The dipole moment μ_z of H₂NBeH from energy bounds alone

H₂NBeH is planar (yz), with N–Be–H′ in that order along the twofold axis z. It has N–H = 1.02 Å, N–Be = 1.50 Å, Be–H′ = 1.33 Å and ∠HNBe = 126°. Ĥ is the Coulomb Hamiltonian of 8 electrons (6 more are frozen) in 9 orbitals: 1b₂² 4a₁² 5a₁² 1b₁² of Hartree–Fock (RHF) in cc-pVDZ, and the lowest 5 of the 6 virtual combinations closest to the ANO-RCC-MB space. Its rounded integrals define a finite-basis problem, not the continuum one. Energies are in mEh, with totals counted from E(RHF) = −70.861 Eh. The Fock levels are 1b₂ −621 (60% on N), 4a₁ −571 (70% on N), 5a₁ −450 (53% on H′), 1b₁ −392 (87% on N), 2b₂ 158 (96% on Be), 2b₁ 216 (87% on Be), 6a₁ 326 (59% on Be), 7a₁ 580 (41% on H) and 3b₂ 657 (58% on H). Percentages are uncertified weights of orbitals on sets of like atoms and, below, of vectors in excitations i → a of the RHF determinant (only the largest are listed).

ψ is the lowest of 1408 ¹A₁ states (in C₂v), and A is the dipole moment μ_z, Σqz over all charges q, about the centre of nuclear charge (in D). Operators are projected on these states. Enclose ⟨A⟩ in ψ from the concavity of the lowest energy of Ĥ + λA, using a sharp floor under the second level and these trial states, found anew at each λ in fixed orbitals: configuration interaction with at most a given number of unpaired electrons, the seniority. Bounds are rounded outwards. Widths are taken from the printed bounds; other table entries, intermediate steps and diagnostics use unrounded values.

As exceptions, the worked example's bounds on ⟨A⟩, its δ, each λ* and ratios quoted in the text come from the printed numbers. The Ritz bound U is rounded up, and Temple's L down.

Shell by shell, RHF gives 2.467 (frozen electrons) + 2×3.718 (1b₂) + 2×1.878 (4a₁) − 2×9.701 (5a₁) + 2×2.058 (1b₁) ≈ −1.63. A's spectrum lies between A₋ = −48.2 and A₊ = 34.1. With ψ as a trial state, the lowest ¹A₁ level of Ĥ + λ(A + 1.6) obeys E₀(λ) ≤ E₀(0) + λ(⟨A⟩ + 1.6). So ⟨A⟩ is enclosed by a Ritz bound U ≥ E₀(0) and Temple's L = E − σ²/(β − E) ≤ E₀(±λ), where E and σ are a trial state's mean energy and spread. β is the second level (at λ = 0, 86% 1b₁ → 2b₁) rounded down, and is proved by an untimed Cholesky factorization after lifting the lowest state. λ is in mEh per D.

Seniority 2 (476 functions) has U = −27.8. At λ = 20, L = −53.96 − 173.36²/(197 + 53.96) ≈ −173.8, so ⟨A⟩ ≥ −1.6 + (−173.8 + 27.8)/20 ≈ −9. At λ = −20, L = −47.20 − 147.85²/(322 + 47.20) ≈ −106.5, so ⟨A⟩ ≤ −1.6 + (−27.8 + 106.5)/20 ≈ 3.
λ | E | σ | β | L | ⟨A⟩
−100 | −777.7 | 330 | −749 | −4567.6 | ≤ 44
−50 | −144.5 | 195 | 2 | −404.0 | ≤ 6
−20 | −47.2 | 148 | 322 | −106.5 | ≤ 3
−10 | −32.6 | 149 | 332 | −93.7 | ≤ 5
−5 | −28.9 | 152 | 313 | −96.2 | ≤ 13
0 | −27.9 | 155 | 292 | −102.8 | –
5 | −29.7 | 159 | 269 | −113.9 | ≥ −19
10 | −34.6 | 163 | 246 | −129.1 | ≥ −12
20 | −54.0 | 173 | 197 | −173.8 | ≥ −9
50 | −183.8 | 237 | 0 | −489.8 | ≥ −11
100 | −684.9 | 236 | −718 | none | –

Summed over excited states, the uncertified curvature −E₀″(0) is χ = 2×2.52²/336 (86% 1b₁ → 2b₁) + 2×2.44²/499 (78% 5a₁ → 6a₁) + 2×1.97²/510 (76% 1b₂ → 2b₂) + 2×3.02²/562 (73% 4a₁ → 6a₁) + … ≈ 0.120. If the uncertainty δ = U − L(0) = 75.0 and χ stayed constant, ±λ would give a width of 2δ/λ + χλ, which is least, 8.5, at λ* = √(150.0/0.120) ≈ 35. At the two best λ, though, E − L is 120 and 59. Of the actual 12, rounding aside, about 64% comes from the errors of L, 22% from curvature and the rest from the error of U. Upper bounds E cannot replace L: doing so at λ = ±2 would claim [−1.792, −1.563], and miss the true −1.889.

For each trial space, trying round λ in a range set by λ*, the excitation gap and A's spread, and with the width in units of 0.264, the distance from RHF's −1.625 to the uncertified true −1.889:
trial | dimension | ms each | δ | λ* | best λ tried | lower | upper | width
RHF | 1 | <0.1 | 220 | 61 | ±20 | −22 | 11 | 120
seniority 0 | 126 | 0.8 | 97 | 40 | ±20 | −12 | 5 | 64
seniority 2 | 476 | 13 | 75 | 35 | ±20 | −9 | 3 | 45
seniority 4 | 1036 | 120 | 1.4 | 4.8 | ±5 | −2.5 | −1.2 | 4.9
seniority 6 | 1366 | 270 | 0.065 | 1.0 | ±1 | −2.02 | −1.76 | 0.98

From seniority 2 to seniority 6, δ shrinks 1200-fold and the width 46-fold. The RHF value, −1.625, is first excluded by seniority 6, and that proves that correlation in this space lowers ⟨A⟩ by 0.13 to 0.40 D. ⟨A⟩ is negative, as seniority 4 is the first to prove. Of the uncertified shift, −0.264, changes of occupation (chiefly 1b₂ −0.019, 5a₁ −0.015, 1b₁ −0.021, 2b₁ +0.021 and 3b₂ +0.017) supply −0.060. The other −0.204 is off-diagonal, A_pq times the density matrix, with its largest terms from 1b₁–2b₁ (2×2.03×(−0.0597) ≈ −0.24), 5a₁–6a₁ (2×1.95×0.0273 ≈ 0.11) and 6a₁–7a₁ (2×4.38×(−0.00452) ≈ −0.040).

Varying N–Be, with new orbitals, seniority 6 gives:
N–Be | RHF value | β − U | δ | λ | lower | upper
1.30 Å | −2.36 | 403 | 0.068 | ±1 | −2.64 | −2.39
1.50 Å | −1.63 | 336 | 0.065 | ±1 | −2.02 | −1.76
1.80 Å | −0.43 | 254 | 0.083 | ±1 | −1.06 | −0.73
2.00 Å | 0.4 | 209 | 0.11 | ±1 | −0.46 | −0.04

So ⟨A⟩ rises at each step from 1.30 Å to 2.00 Å.